A ladder of bounds on the lowest ¹A₁, ³A₁ and ³B₂ levels of CH₂⁶⁺ (isosceles triangle with apex angle 90°, R = 1.5 bohr)

Two electrons move in the continuum around fixed nuclei: H(1) and H(2) are each a distance R from C, at an angle of 90°, where R = 1.5. In atomic units Ĥ = h₁ + h₂ + 1/r₁₂, with h = −∇²/2 − 1/r_H(1) − 6/r_C − 1/r_H(2). Energies omit the nuclear repulsion, 2·6/1.5 + 1/2.121 ≈ 8.471. The point group is C2v, with H(1) at (0, 1.06, −0.80), C at (0, 0, 0.27) and H(2) at (0, −1.06, −0.80). In each of the sectors ¹A₁ (totally symmetric), ³A₁ and ³B₂ (transforming like y), the levels are E₀ ≤ E₁ ≤ …, with each multiplet counted once. Enclose E₀.

Bounds are rounded outwards (lower ones and ρ down, upper ones up). Percentage gaps come from the printed numbers.

The simplest bound unites the centres. With the hydrogen-like g_A = −∇²/2 − 8/r_A, h = (1/8)g_H(1) + (3/4)g_C + (1/8)g_H(2), so dropping the repulsion and filling each g's shells gives at least −64 for singlets (1s²) and −40 for triplets (1s 2s). The states of h below −1.53 are counted by the eigenvalues above 1 of its Birman–Schwinger kernel. Expanding that in 1950 Sturmians, with a bound on the rest, shows that eigenvalue number 31 is at most 0.938, so there are only 30: 13×a₁ + 7×b₂ + 7×b₁ + 3×a₂. Gaussian orbitals |i⟩ approximate those, and 7×a₁ + 4×b₂ + 3×b₁ + a₂ more allow for correlation. Bounds on their residuals prove h ≥ Σ eᵢ|i⟩⟨i| − 1.53(1 − P), where P projects on all 45. These are the main ones used below, with their radius about the centre of charge, their mean inverse distance from each kind of centre (which shows where they sit) and their e:

orbital | √⟨r²⟩ | ⟨1/r_H(1)⟩ | ⟨1/r_C⟩ | e
1a₁ | 0.391 | 0.67 | 6.00 | −19.339
2a₁ | 0.901 | 0.88 | 1.45 | −6.195
1b₂ | 0.941 | 0.75 | 1.46 | −5.923
3a₁ | 1.1 | 0.53 | 1.54 | −5.556
2b₂ | 1.5 | 1.02 | 0.82 | −3.769
4a₁ | 1.6 | 0.90 | 0.88 | −3.571
5a₁ | 1.6 | 0.69 | 0.74 | −3.251
3b₂ | 2.0 | 0.49 | 0.72 | −2.926
4b₂ | 2.3 | 0.55 | 0.53 | −2.082

¹A₁ has 20·21/2 (a₁⊗a₁) + 11·12/2 (b₂⊗b₂) + 10·11/2 (b₁⊗b₁) + 4·5/2 (a₂⊗a₂) = 341 configurations. ³A₁ has 20·19/2 (a₁⊗a₁) + 11·10/2 (b₂⊗b₂) + 10·9/2 (b₁⊗b₁) + 4·3/2 (a₂⊗a₂) = 296 configurations. ³B₂ has 20·11 (a₁⊗b₂) + 10·4 (b₁⊗a₂) = 260 configurations. Without repulsion a configuration has its bare energy, the sum of its e. A state with an electron outside P is only known to lie above −19.339 − 1.53 = −20.869, a ceiling on every bound from these orbitals. Bazley's projection restores part of the repulsion: by Cauchy–Schwarz, 1/r₁₂ is at least the operator that is (Q r₁₂ Q)⁻¹ on a set Q of configurations and 0 elsewhere, so that replacement lowers every level.

Alone in Q, a configuration is lifted by 1/⟨r₁₂⟩, which is less than its true ⟨1/r₁₂⟩, while the others stay at their bare energies. The lowest few are:

sector | configuration | bare | ⟨r₁₂⟩ | bare + 1/⟨r₁₂⟩ | ⟨1/r₁₂⟩
¹A₁ | (1a₁)² | −19.339 − 19.339 = −38.678 | 0.3645 | −35.93 | 3.75
¹A₁ | 1a₁ 2a₁ | −19.339 − 6.195 = −25.534 | 0.9624 | −24.49 | 1.43
¹A₁ | 1a₁ 3a₁ | −19.339 − 5.556 = −24.895 | 0.9208 | −23.81 | 1.51
¹A₁ | 1a₁ 4a₁ | −19.339 − 3.571 = −22.910 | 1.653 | −22.31 | 0.867
³A₁ | 1a₁ 2a₁ | −19.339 − 6.195 = −25.534 | 0.9918 | −24.53 | 1.21
³A₁ | 1a₁ 3a₁ | −19.339 − 5.556 = −24.895 | 0.9513 | −23.84 | 1.26
³A₁ | 1a₁ 4a₁ | −19.339 − 3.571 = −22.910 | 1.663 | −22.31 | 0.778
³A₁ | 1a₁ 5a₁ | −19.339 − 3.251 = −22.590 | 1.585 | −21.96 | 0.733
³B₂ | 1a₁ 1b₂ | −19.339 − 5.923 = −25.262 | 0.9168 | −24.17 | 1.33
³B₂ | 1a₁ 2b₂ | −19.339 − 3.769 = −23.108 | 1.547 | −22.46 | 0.791
³B₂ | 1a₁ 3b₂ | −19.339 − 2.926 = −22.265 | 1.830 | −21.72 | 0.690
³B₂ | 1a₁ 4b₂ | −19.339 − 2.082 = −21.421 | 2.287 | −20.98 | 0.522

With Q made of all configurations of the lowest orbitals (39 s in all), each sector's first two levels are bounded as follows:

orbitals | size of Q in ¹A₁ | E₀ ≥ | E₁ ≥ | size of Q in ³A₁ | E₀ ≥ | E₁ ≥ | size of Q in ³B₂ | E₀ ≥ | E₁ ≥
1 | 1 | −35.935 | −25.534 | 0 | −25.534 | −24.895 | 0 | −25.262 | −23.108
2 | 3 | −35.897 | −24.895 | 1 | −24.895 | −24.526 | 0 | −25.262 | −23.108
3 | 4 | −35.895 | −24.895 | 1 | −24.895 | −24.526 | 2 | −24.169 | −23.108
4 | 5 | −35.892 | −24.895 | 1 | −24.895 | −24.526 | 2 | −24.169 | −23.108
6 | 10 | −35.850 | −24.471 | 4 | −24.525 | −23.826 | 6 | −24.140 | −22.424
9 | 21 | −35.834 | −24.421 | 12 | −24.487 | −23.821 | 10 | −24.139 | −22.423
13 | 34 | −35.827 | −24.409 | 21 | −24.478 | −23.818 | 21 | −24.113 | −22.422
30 | 153 | −35.804 | −24.393 | 123 | −24.467 | −23.773 | 112 | −24.100 | −22.396
37 | 240 | −35.709 | −24.345 | 203 | −24.434 | −23.728 | 177 | −24.062 | −22.365
45 | 341 | −35.319 | −24.271 | 296 | −24.403 | −23.688 | 260 | −24.024 | −22.342

For a normalized ψ of K symmetrized correlated Gaussians, λ = ⟨Ĥ⟩ is an upper bound and r = (Ĥ − λ)ψ is the residual. If λ < ρ ≤ E₁, then (Ĥ − E₀)(Ĥ − ρ) ≥ 0, which gives Temple's E₀ ≥ λ − ‖r‖²/(ρ − λ). Even with half its kinetic energy, h is certified to stay above −40. So with T the electrons' kinetic energy and any s > 0, Ĥ + c ≥ (T + s)/2 for c = 80 + s/2. Dividing the product by Ĥ + c discounts the residual's short wavelengths, and gives the weighted bound E₀ ≥ λ − μ(ρ + c)/(ρ − λ) for a certified μ ≥ 2⟨r|(T + s)⁻¹|r⟩. Both norms are rounded up far enough to cover the rounding of λ.

¹A₁ has ρ = −24.271, s = 20 and c = 90:

K | λ | ‖r‖² | μ | Temple's bound | weighted bound | seconds
1 | −31.845 | 718 | 5.89 | −126.7 | −82.960 | 0.09
2 | −34.317 | 632 | 1.63 | −97.3 | −44.982 | 0.2
4 | −34.889 | 434 | 0.431 | −75.8 | −37.558 | 0.3
8 | −35.057 | 146 | 0.0429 | −48.6 | −35.319 | 0.6
16 | −35.0735 | 66.8 | 0.00325 | −41.26 | −35.0933 | 1.2
32 | −35.07469 | 23.0 | 0.000180 | −37.21 | −35.07579 | 2.7
64 | −35.0747528 | 7.68 | 7.21×10⁻⁶ | −35.786 | −35.0747967 | 8.2

In the last row ρ − λ = 10.8037528, so the weighted bound subtracts 7.21×10⁻⁶·65.729/10.8037528 ≤ 0.0000439.

³A₁ has ρ = −23.688, s = 20 and c = 90:

K | λ | ‖r‖² | μ | Temple's bound | weighted bound | seconds
4 | −24.217 | 184 | 0.128 | −372.1 | −40.263 | 0.2
8 | −24.313 | 128 | 0.0727 | −229.2 | −32.027 | 0.5
16 | −24.376 | 92.6 | 0.0260 | −159.0 | −26.882 | 1.4
32 | −24.388 | 40.8 | 0.00342 | −82.7 | −24.712 | 3.3
64 | −24.3904 | 15.1 | 0.000280 | −45.9 | −24.4169 | 8.3
128 | −24.39055 | 7.20 | 3.55×10⁻⁵ | −34.7 | −24.39391 | 24
256 | −24.390566 | 6.10 | 8.69×10⁻⁶ | −33.08 | −24.391387 | 79

In the last row ρ − λ = 0.702566, so the weighted bound subtracts 8.69×10⁻⁶·66.312/0.702566 ≤ 0.000821.

³B₂ has ρ = −22.342, s = 20 and c = 90:

K | λ | ‖r‖² | μ | Temple's bound | weighted bound | seconds
2 | −23.225 | 367 | 1.26 | −438.9 | −119.770 | 0.2
4 | −23.796 | 265 | 0.362 | −206.1 | −40.641 | 0.3
8 | −23.962 | 137 | 0.0603 | −108.6 | −26.481 | 0.8
16 | −24.003 | 65.7 | 0.0130 | −63.6 | −24.533 | 1.5
32 | −24.0086 | 27.6 | 0.00142 | −40.6 | −24.0663 | 3.5
64 | −24.00924 | 10.7 | 0.000123 | −30.43 | −24.01424 | 7.8
128 | −24.009287 | 5.90 | 2.17×10⁻⁵ | −27.55 | −24.010168 | 23

In the last row ρ − λ = 1.667287, so the weighted bound subtracts 2.17×10⁻⁵·67.658/1.667287 ≤ 0.000881.

Here are the lower bounds together. In brackets is each one's gap to the best upper bound, relative to the ionization energy (the ion's ground energy, from a separate trial function, less this level's upper bound: −19.334 + 35.074 = 15.740 for ¹A₁, −19.334 + 24.390 = 5.056 for ³A₁, −19.334 + 24.009 = 4.675 for ³B₂).

method | ¹A₁ | ³A₁ | ³B₂
united centres | −64 (184%) | −40 (309%) | −40 (342%)
bare | −38.678 (23%) | −25.534 (23%) | −25.262 (27%)
Bazley, one configuration | −35.935 (5.5%) | −24.895 (10%) | −24.172 (3.5%)
Bazley, 45 orbitals | −35.319 (1.6%) | −24.403 (0.25%) | −24.024 (0.31%)
Temple | −35.786 (4.5%) | −33.08 (172%) | −27.55 (76%)
weighted | −35.0747967 (0.00028%) | −24.391387 (0.016%) | −24.010168 (0.019%)
E₀ ∈ | [−35.0747967, −35.0747528] | [−24.391387, −24.390566] | [−24.010168, −24.009287]

³A₁ − ¹A₁ is in [10.6833658, 10.6842307], and the first row whose bound on ³A₁ proves that order is "bare". ³B₂ − ¹A₁ is in [11.0645848, 11.0655097], and the first row whose bound on ³B₂ proves that order is "bare". Adding at least 8.471 for the centres puts ¹A₁ above −26.604, at least 5.743 above separated ground-state C⁴⁺ + H⁺ + H⁺ (at most −(6 − 5/16)² ≤ −32.347, by a screened 1s² trial function). Adding at least 8.471 for the centres puts ³A₁ above −15.921, at least 2.579 above separated ground-state C⁵⁺ + H + H⁺ (−18 − 1/2 = −18.5). The lowest triplet is ³A₁, as the same methods give ³B₂ ≥ −24.010168, ³B₁ ≥ −23.799 and ³A₂ ≥ −21.776. The last trial functions have these means, which are not bounds (Σ runs over the electrons, and equivalent centres are averaged):

state | kinetic energy | r₁₂ | 1/r₁₂ | Σ1/r_H(1) | Σ1/r_C
¹A₁ | 32.401 | 0.395 | 3.438 | 1.335 | 11.374
³A₁ | 21.213 | 1.11 | 1.068 | 1.571 | 7.255
³B₂ | 21.132 | 1.05 | 1.165 | 1.456 | 7.232